Rydberg blockade on a triangulated polyhedron with 18 vertices, at detuning Δ = 2

Among 18 atoms, the blockaded pairs are the path 1–2–…–18, 1–3, 1–4, 2–4, 2–10, 2–13, 2–14, 3–5, 3–7, 3–14, 4–9, 4–10, 5–7, 5–8, 5–9, 6–8, 7–14, 7–18, 8–17, 8–18, 9–12, 9–17, 10–12, 10–13, 11–13, 12–15, 12–17, 13–15, 14–18, 15–17, 15–18, 16–18. No such pair may be doubly excited. In units of half the Rabi frequency, H = −Σ σˣᵢ − Δk on the allowed configurations, where k counts excited atoms and Δ = 2. Bound the lowest energy E₀.

Bounds, including those on Hψ/ψ, ⟨k⟩ and the cliques' levels, are rounded outwards (lower ones down, upper ones up). Widths come from the printed bounds.

Keeping the blockade only inside the cliques {1,2,3,4}, {5,6,7,8}, {9}, {10,11,12,13}, {14}, {15,16,17,18} enlarges the space, which can only lower the energy. Each clique is then a superatom whose drive grows as √size, with lowest level −(2 + √(4 + 4×4))/2 > −3.237 and −(2 + √(4 + 4×1))/2 > −2.415, so E₀ ≥ −4×3.237 − 2×2.415 = −17.778.

Off-diagonal elements are ≤ 0, so E₀ ≥ min Hψ/ψ for any ψ > 0 (Barta). The N(k) configurations with k excitations leave at most F(k) atoms free to be excited. Take ψ = 1ᵏ. Then Hψ/ψ (last column) is lowest for an excited set that leaves the most free:
k | N | such a set | its free atoms | F | −k − 2k − F ≥
0 | 1 | {} | {1…18} | 18 | −18
1 | 18 | {1} | {5…18} | 14 | −17
2 | 105 | {1,6} | {9…18} | 10 | −16
3 | 234 | {1,14,16} | {5,6,8…12} | 7 | −16
4 | 188 | {1,6,9,11} | {14,15,16,18} | 4 | −16
5 | 40 | {1,6,9,11,14} | {16} | 1 | −16
6 | 1 | {1,6,9,11,14,16} | {} | 0 | −18
So this ψ gives E₀ ≥ −18.00. From above, ψ = 1.3ᵏ weights the rows by N×1.69ᵏ ≈ 1, 30.4, 300, 1129, 1534, 551, 23.3. The unrounded weights give ⟨k⟩ ≥ 3.656, so E₀ ≤ −(2 + 2/1.3)⟨k⟩ ≤ −12.93.

Now let ψ be any function of k. Barta gives E₀ ≥ −16.16 if every ratio r(k) = ψ(k+1)/ψ(k) has F(k)r(k) ≤ 16.16 − 2k − k/r(k−1). Rounding each down:
  r(0) = 16.16/18 → 0.897
  r(1) = (16.16 − 2 − 1/0.897)/14 → 0.931
  r(2) = (16.16 − 4 − 2/0.931)/10 → 1.001
  r(3) = (16.16 − 6 − 3/1.001)/7 → 1.023
  r(4) = (16.16 − 8 − 4/1.023)/4 → 1.062
  r(5) = (16.16 − 10 − 5/1.062)/1 → 1.451
and finally 16.16 − 12 − 6/1.451 ≈ 0.025 ≥ 0. This is a tridiagonal eigenproblem with squared off-diagonals (k+1)F(k) = 18, 28, 30, 28, 20, 6. Rayleigh's upper bound replaces F(k) by its mean (k+1)N(k+1)/N(k), giving 18, 2²×105/18 ≈ 23.3, 3²×234/105 ≈ 20.1, 4²×188/234 ≈ 12.9, 5²×40/188 ≈ 5.32, 6²×1/40 ≈ 0.900.

Or each excited atom brings its own factor:
atoms | neighbours | factor | true occupation ≈
1, 6, 11, 16 | 1: {2,3,4} | 1.4 | 0.81
2, 3, 5, 8, 10, 12, 15, 18 | 2: {1,3,4,10,13,14} | 0.63 | 0.01
4, 7, 13, 17 | 4: {1,2,3,5,9,10} | 0.63 | 0.01
9, 14 | 9: {4,5,8,10,12,17} | 1.53 | 0.78
Of the 587 configurations, none is worse than the first of these three:
  none excited, all free: −4×1.4 − 12×0.63 − 2×1.53 ≥ −16.220
  {1,6,9,11,14,16} excited, none free: −12 − 4/1.4 − 2/1.53 ≥ −16.165
  {2,7,9,11,15} excited, none free: −10 − 3/0.63 − 1/1.53 − 1/1.4 ≥ −16.130
So E₀ ≥ −16.220, against −18.00 with one factor.

Barta's and Rayleigh's bounds, each optimized separately, with parameters counted after symmetry and widths relative to the 2.6188 that driving provably gains below −12:
  ψ(k), from the two tridiagonal eigenvalues (6 parameters): [−16.1559, −13.1962], 113%
  a factor per excited atom (4 parameters): [−16.1647, −14.6008], 60%
  × a function of k (9 parameters): [−15.1676, −14.6071], 21%
  × a factor per free atom (12 parameters): [−14.7349, −14.6170], 4.5%
  × second-neighbour pair factors (24 parameters): [−14.6839, −14.6175], 2.5%
  eigenvector (all 587 configurations): [−14.6189, −14.6188]

Elsewhere ψ(k) gives [−3.74, −3.47] at Δ = −4, [−9.35, −7.72] at Δ = 0 and [−120.31, −120.04] at Δ = 20. For large Δ the ends approach −6Δ − 6/Δ and −6Δ − 0.900/Δ.